Ground-state bootstrap of three planar rotors with nematic coupling

The angles φⱼ have period 2π, and nⱼ = −i ∂/∂φⱼ has no cut-off. H = n₁² + n₂² + n₃² + V, with
  V = −2 cos 2φ₁ − 2 cos 2φ₂ − 2 cos 2φ₃ − 0.5 cos(2φ₁ − 2φ₂) − 0.5 cos(2φ₂ − 2φ₃).
Bound the ground energy E₀ on both sides.

Bounds are rounded outwards (lower ones down, upper ones up). Gaps and growth factors come from the printed numbers, and keep two significant digits.

The ground state is invariant under φ₃ → φ₃ + π, φ₂ → φ₂ + π, φ₁ → φ₁ + π, (φ₁, φ₂, φ₃) → (−φ₁, −φ₂, −φ₃) and (φ₁, φ₃) → (φ₃, φ₁). For an angle θ, write i[H, θ] = 2κm with [θ, m] = i, and V′ = i[m, V]. The stationarity of m sin tθ is the recursion 2κt⟨m cos tθ m⟩ = ⟨V′ sin tθ⟩ − ½κt³⟨cos tθ⟩. For instance, at t = 1:
  θ = 2φ₁: κ = 4, m = 0.5n₁, V′ = 2 sin 2φ₁ + 0.5 sin(2φ₁ − 2φ₂)
    ⟨m cos θ m⟩ = (4 − 8⟨cos 2φ₁⟩ + ⟨cos 2φ₂⟩ − 4⟨cos 4φ₁⟩ − ⟨cos(4φ₁ − 2φ₂)⟩)/32
  θ = 2φ₁ − 2φ₂: κ = 8, m = 0.25n₁ − 0.25n₂, V′ = sin 2φ₁ − sin 2φ₂ + 0.5 sin(2φ₁ − 2φ₂) − 0.25 sin(2φ₂ − 2φ₃)
    ⟨m cos θ m⟩ = (2 + 4⟨cos 2φ₁⟩ + 4⟨cos 2φ₂⟩ + ⟨cos(2φ₁ − 2φ₃)⟩ − 32⟨cos(2φ₁ − 2φ₂)⟩ − 4⟨cos(4φ₁ − 2φ₂)⟩ − 4⟨cos(2φ₁ − 4φ₂)⟩ − 2⟨cos(4φ₁ − 4φ₂)⟩ − ⟨cos(2φ₁ − 4φ₂ + 2φ₃)⟩)/128
  θ = 2φ₂: κ = 4, m = 0.5n₂, V′ = 2 sin 2φ₂ − 0.5 sin(2φ₁ − 2φ₂) + 0.5 sin(2φ₂ − 2φ₃)
    ⟨m cos θ m⟩ = (4 + ⟨cos 2φ₁⟩ − 8⟨cos 2φ₂⟩ + ⟨cos 2φ₃⟩ − 4⟨cos 4φ₂⟩ − ⟨cos(2φ₁ − 4φ₂)⟩ − ⟨cos(4φ₂ − 2φ₃)⟩)/32

For a real periodic F, H is the local energy ε = (H exp F)/exp F plus a positive form in the operators ∂ⱼ − ∂ⱼF. Take
  F = 0.37 cos 2φ₁ + 0.38 cos 2φ₂ + 0.37 cos 2φ₃ + 0.05 cos(2φ₁ − 2φ₂) + 0.05 cos(2φ₂ − 2φ₃)
  ∂₁F = −0.74 sin 2φ₁ − 0.1 sin(2φ₁ − 2φ₂)
  ∂₂F = −0.76 sin 2φ₂ + 0.1 sin(2φ₁ − 2φ₂) − 0.1 sin(2φ₂ − 2φ₃)
  ∂₃F = −0.74 sin 2φ₃ + 0.1 sin(2φ₂ − 2φ₃)
  ε = −0.8564 − 0.596 cos 2φ₁ − 0.628 cos 2φ₂ − 0.596 cos 2φ₃ + 0.2738 cos 4φ₁ − 0.01 cos(2φ₁ − 2φ₃) − 0.1 cos(2φ₁ − 2φ₂) + 0.2888 cos 4φ₂ − 0.1 cos(2φ₂ − 2φ₃) + 0.2738 cos 4φ₃ + 0.074 cos(4φ₁ − 2φ₂) + 0.076 cos(2φ₁ − 4φ₂) + 0.076 cos(4φ₂ − 2φ₃) + 0.074 cos(2φ₂ − 4φ₃) + 0.01 cos(4φ₁ − 4φ₂) + 0.01 cos(2φ₁ − 4φ₂ + 2φ₃) + 0.01 cos(4φ₂ − 4φ₃)
A sum of squares proves ε ≥ −2.45, so E₀ ≥ −2.45.

At level L, an operator O combines products of up to L of V's exponentials, and of up to L − 1 with one nⱼ. Every state has ⟨O†O⟩ ≥ 0, and the ground state is stationary and has ⟨O†[H, O]⟩ ≥ 0 too. The least and greatest ⟨H⟩ that they allow bound E₀, by exactly checked semidefinite duals. The gap is from the lower bound to the best trial energy, relative to the energy gained from V, −E₀ ≈ 1.58.

L | operators | lower, from ⟨O†O⟩ alone | lower | upper | gap | seconds
1 | 14 | −2.33 | −1.89 | none | 0.20 | 0.2
2 | 78 | −1.629 | −1.57747 | −0.007 | 4.1×10⁻⁴ | 4

Trial states give E₀ ≤ −1.560 (a product state) and E₀ ≤ −1.57682 (all |nⱼ| ≤ 9). The bootstrap's upper bound can't pass about −1.19, the ground energy with n shifted by (0.5, 0.5, 0.5), whose commutators are the same. With constraints left out at level 2:

restriction | lower | distance from the best trial energy grows by
only multiples of one term's angle | −1.5795 | ×4.1
⟨O†[H, O]⟩ ≥ 0 only at level 1, stationarity kept | −1.622 | ×70
no product of two exponentials | −1.652 | ×120
no new operator uses 2φ₁ − 2φ₂ or 2φ₂ − 2φ₃ | −1.5843 | ×12
no new operator uses 2φ₂ | −1.628 | ×79

The constraints bound other means too. The last two columns are uncertified.

mean of | certified at level 2, with ⟨H⟩ ≤ the trial energy | an optimum of ⟨O†O⟩ ≥ 0 at level 1 | product state
cos(2φ₁ − 2φ₂) | [0.2452, 0.2543] | 0.35 | 0.22
cos 2φ₁ | [0.4472, 0.4568] | 0.55 | 0.45
cos 2φ₂ | [0.471, 0.485] | 0.57 | 0.48
n₁² | [0.446, 0.468] | 0.44 | 0.45
n₁n₂ | [−0.0287, −0.0262] | −0.030 | 0 within 10⁻⁴

Second-order perturbation theory gives −1.5313, which is provably too high. The harmonic approximation min V + ½Σω, with min V ≈ −7 and ω ≈ 4, 4.47, 5.29, gives −0.12, which is provably too high.